Temple and Schur bounds for Fe₄ as a sulfide-bridged cubane

All 4 sites are Fe²⁺ (s = 2). H = Σ J Sᵢ·Sⱼ over 6 bonds (model values, cm⁻¹):
J = 110 on 3–4
J = 100 on 1–2, 1–4, 2–3, 2–4
J = 90 on 1–3
Bound E(S), the lowest energy of total spin S, and find the ground state's spin.

Bounds are rounded outwards (lower ones down, upper ones up), and the squared elements w and the terms of Schur's sum are rounded up. Errors and differences come from the printed numbers.

With S(…) summing spins, H is H₀ = 90 S₁·S₃ + 100 S(1,3)·S₄ + 100 S(1,3,4)·S₂ plus V = 10 S₃·S₄. If S(1,3) and S(1,3,4) have spins a and b, H₀ has Kambe's levels ε = −5 a(a+1) + 50 S(S+1) − 1140. Also 10 S₃·S₄ ≥ −10×2×(2 + 1) = −60.

By Weyl, a sector's nth level is at least its nth ε − 60; ρ is this bound for n = 2. Its first Kambe state has ⟨H⟩ = η ≥ E, where each bond of V adds J × projection factors × the dot product of the groups it joins. V's squared elements w to other states follow from 6j symbols, and only nonzero ones are listed. Temple gives E ≥ η − Σw/(ρ − η) if η < ρ. The Schur complement gives E ≥ L if L < ρ and Σ w/(ε − 60 − L) ≤ η − L.

S = 0, 5 multiplets: (a, b) = (4, 2) at ε = −1240, (3, 2) at −1200, (2, 2) at −1170, (1, 2) at −1150, …
  η = −1240 + 10×(1/2)×(−10) = −1290, and ρ = −1260.
  To (3, 2) at −1200: w = 10²×9/7 < 128.6
  Temple: E ≥ −1290 − 128.6/30 ≥ −1294.29.
  Schur: L = −1293.81 works, as 128.6/33.81 ≤ 3.804 ≤ 3.81.

S = 1, 12 multiplets: (a, b) = (4, 2) at ε = −1140, (4, 3) at −1140, (3, 1) at −1100, (3, 2) at −1100, …
  η = −1140 + 10×(1/2)×(−10) = −1190. The lowest ε is degenerate, so Weyl's E ≥ −1200 stands.

Diagonalization certifies −1292.21072 ≤ E(0) ≤ −1292.21071. Errors from that upper end, relative to η − E ≈ −1290 + 1292.21071 = 2.21071, with Schur and Ritz keeping the lowest Kambe states exactly:
  Weyl: ≥ −1300 (352%)
  Temple: ≥ −1294.29 (94%)
  1 state: ≥ −1293.81 (72%), ≤ −1290 (100%)
  2 states: ≥ −1292.309 (4.4%), ≤ −1292.07 (6.4%)
  3 states: ≥ −1292.2157 (0.23%), ≤ −1292.2028 (0.36%)
  4 states: ≥ −1292.21106 (0.016%), ≤ −1292.21023 (0.022%)
Second-order perturbation theory, −1290 − 128.6/40 ≈ −1293.22, is too low by 46% of η − E.

For other spins Weyl gives E(2) ≥ −1000 from (4, 2), E(3) ≥ −700 from (4, 2), E(4) ≥ −300 from (4, 2), and no less for the rest. So S = 0 is lowest, by between −1200 + 1292.21071 = 92.21071 and −1190 + 1292.21072 = 102.21072 cm⁻¹.